Is there a bond in the 3pπ state of BeLi⁶⁺?

An electron in ℝ³ has H = −½Δ − 4/r_A − 3/r_B in atomic units, with A and B fixed R apart. In ξ = (r_A+r_B)/R and η = (r_B−r_A)/R, the level that becomes 3p in the united atom, 3pπ, has axial angular momentum m = 1, one node in ξ and no node in η. With its energy E(R), does W = E + 12/R have a well, or dip under its limit at infinite R?

Bounds are rounded outwards (lower ones down, upper ones up), with distances after "good to" rounded up. The percentage and the limit on t come from the printed numbers, and are rounded down.

At large R, 3pπ becomes A's n = 3 parabolic state with n₁ = 1, n₂ = 0, at −8/9. There W ≈ −8/9 + 9/R + 27/(8R²) + 27/(16R³) (uncertified), which repels at long range through the charges 3 and 3 of the fragments.

With E = −2p²/R², 2r_Ar_B(H−E) is the sum of X = −∂(ξ²−1)∂ + 1/(ξ²−1) + p²(ξ²−1) − 7Rξ on ξ > 1 and Y = −∂(1−η²)∂ + 1/(1−η²) + p²(1−η²) − Rη on |η| < 1. X's second eigenvalue α and Y's lowest β grow with p and cancel at the level, so 3pπ lies above a trial energy exactly when α + β > 0 there. On Laguerre and Legendre series, X and Y are diagonal plus a sum of squares. Dropping the squares beyond a cut gives exact floors under α and β, and zeroing the coefficients beyond it gives ceilings. At R = 20, cuts at N Laguerre and L Legendre terms give:
N | L | W ≥ | W ≤ | above −8/9?
3 | 2 | −1.417 | 0.004 | undecided
3 | 4 | −1.187 | −0.202 | undecided
3 | 6 | −0.884 | −0.344 | yes
3 | 8 | −0.590 | −0.409 | yes
3 | 10 | −0.452 | −0.427 | yes
3 | 12 | −0.433 | −0.430 | yes

By the virial theorem the product RE falls as R grows, with slope −⟨−½Δ⟩. So a floor under E at R keeps W ≥ −8/9 inwards as far as (RE + 12)/(−8/9). From R = 60:
E(60) ≥ −0.938, so RW ≥ 60×(−0.938) + 12 = −44.28, good to 50.
E(50) ≥ −0.948, so RW ≥ 50×(−0.948) + 12 = −35.4, good to 40.
E(40) ≥ −0.962, so RW ≥ 40×(−0.962) + 12 = −26.48, good to 30.
E(30) ≥ −0.986, so RW ≥ 30×(−0.986) + 12 = −17.58, good to 20.
E(20) ≥ −1.04, so RW ≥ 20×(−1.04) + 12 = −8.8, good to 10.
E(10) ≥ −1.16, so RW ≥ 10×(−1.16) + 12 = 0.4, which isn't negative.
These 6 steps (40 ms) prove W ≥ −8/9 for all R ≤ 60. They exclude neither a well above −8/9 nor one beyond 60. The 9/R alone would allow steps of 9/(8/9) ≈ 10.1; the first is 10, and the shortest but the last 10.

At R = 20, E ≤ −1.0304 lies at least 0.141 under −8/9, which is at least 23.5% of the repulsion 12/20. Multiplying both charges by t and dividing R by t multiplies E by t² and the repulsion by t³, so 3pπ would dip under its limit for t < 0.235.